Exact dimer ground states of a spin-½ chain with one dimer and a lone spin per cell

Each cell n ∈ ℤ has spins aₙ, bₙ and cₙ of length ½ (ħ = 1), in that order. With Tₙ = aₙ + bₙ,

H = D + λV, D = Σₙ 0.5 Tₙ², V = Σₙ [aₙ·Tₙ₊₁ + cₙ·Tₙ₊₁ + cₙ·Tₙ + aₙ₊₁·Tₙ].

Singlets on these dimers have energy 0. Bracket the range −λ₋ ≤ λ ≤ λ₊ in which no state is lower.

Bounds are rounded outwards (lower ones down, upper ones up), but values after ≈ are rounded to the nearest. Percentages come from the printed bounds.

If C is a spin, or a sum of spins, outside a dimer of total spin T, and has length at most ℓ, then −r T²/2 ≤ C·T ≤ ℓ T²/2, with r = 1 for ℓ = ½ and ℓ + 1 otherwise, the triplet being the worst case. H ≥ 0 as long as each dimer's term in D pays for its terms in λV.

For λ > 0, the terms of V, grouped by dimer, obey (aₙ₋₁ + cₙ₋₁ + cₙ + aₙ₊₁)·Tₙ ≥ −3 Tₙ²/2, so λ₊ ≥ 1/3. H is also the sum of the translates of

0.05 T₁² + 0.4 T₂² + 0.05 T₃² + λ[0.6 a₁·T₂ + 0.4 a₂·T₃ + 0.9 c₁·T₂ + 0.1 c₂·T₃ + 0.1 c₁·T₁ + 0.9 c₂·T₂ + 0.4 a₂·T₁ + 0.6 a₃·T₂],

which on a₁…b₃ first turns negative at |λ| = 0.3376 for total spin 0, 0.3422 for 1, 0.3620 for 2 and 0.8031 for 3 (and no sooner for any other), so λ₊ ≥ 0.337.

Any state with ⟨λV⟩ < 0 wins once |λ| > ⟨D⟩/|⟨V⟩|. Trial states that gained little or nothing are left out. As a product state that repeats every two cells, couple b₁ + a₂ (spin 1) with a₁ to total spin ½, pointing up, so that, for example, ⟨a₁·b₁⟩ = −1/2, ⟨bᶻ₁⟩ = 1/3 and ⟨aᶻ₁⟩ = −1/6; likewise c₁ + c₂ with b₂, pointing down. Per cell this has ⟨D⟩ = 19/36 and ⟨V⟩ = −77/72, so λ₊ ≤ 38/77 ≈ 0.4935. The best state of a finite run, with singlets and unpolarized lone spins elsewhere, gives λ₊ ≤ 0.4313 on a₁…c₂ (total spin 0), 0.4092 on c₁…c₃ (½), 0.3948 on a₁…b₃ (0), 0.3868 on a₁…c₃ (½), 0.3812 on c₁…c₄ (1), 0.3771 on a₁…b₄ (½) and 0.3743 on a₁…c₄ (1). The shares printed above for a₁…b₃ are rounded, so its optimized bound below is higher. Sharing each term among its copies in a cluster, equally or optimally, gives these lower bounds on λ₊:

best cluster tried of each length | equal shares | optimized | short of 0.3743 by | time
a₁…b₂ | 0.292 | 0.292 | 22% | 0.03 s
a₁…c₂ | 0.267 | 0.292 | 22% | 0.04 s
a₁…a₃ | 0.254 | 0.333 | 11% | 0.04 s
a₁…b₃ | 0.263 | 0.339 | 9.4% | 0.09 s
a₁…c₃ | 0.284 | 0.339 | 9.4% | 0.2 s
a₁…a₄ | 0.289 | 0.347 | 7.3% | 0.3 s
a₁…b₄ | 0.282 | 0.349 | 6.8% | 1 s
a₁…c₄ | 0.300 | 0.350 | 6.5% | 5 s

So 0.35 ≤ λ₊ ≤ 0.3743. The lower bound comes from the row a₁…c₄, and the upper from the finite run a₁…c₄, by separate certificates that are not printed.

For λ < 0, the terms of −V, grouped by dimer, obey −(aₙ₋₁ + cₙ₋₁ + cₙ + aₙ₊₁)·Tₙ ≥ −2 Tₙ²/2, so λ₋ ≥ 1/2.

As a product state that repeats every cell, point a₁, b₁, c₁ up. Per cell this has ⟨D⟩ = 1 and ⟨V⟩ = 2, so λ₋ ≤ 1/2. So λ₋ = 1/2 exactly.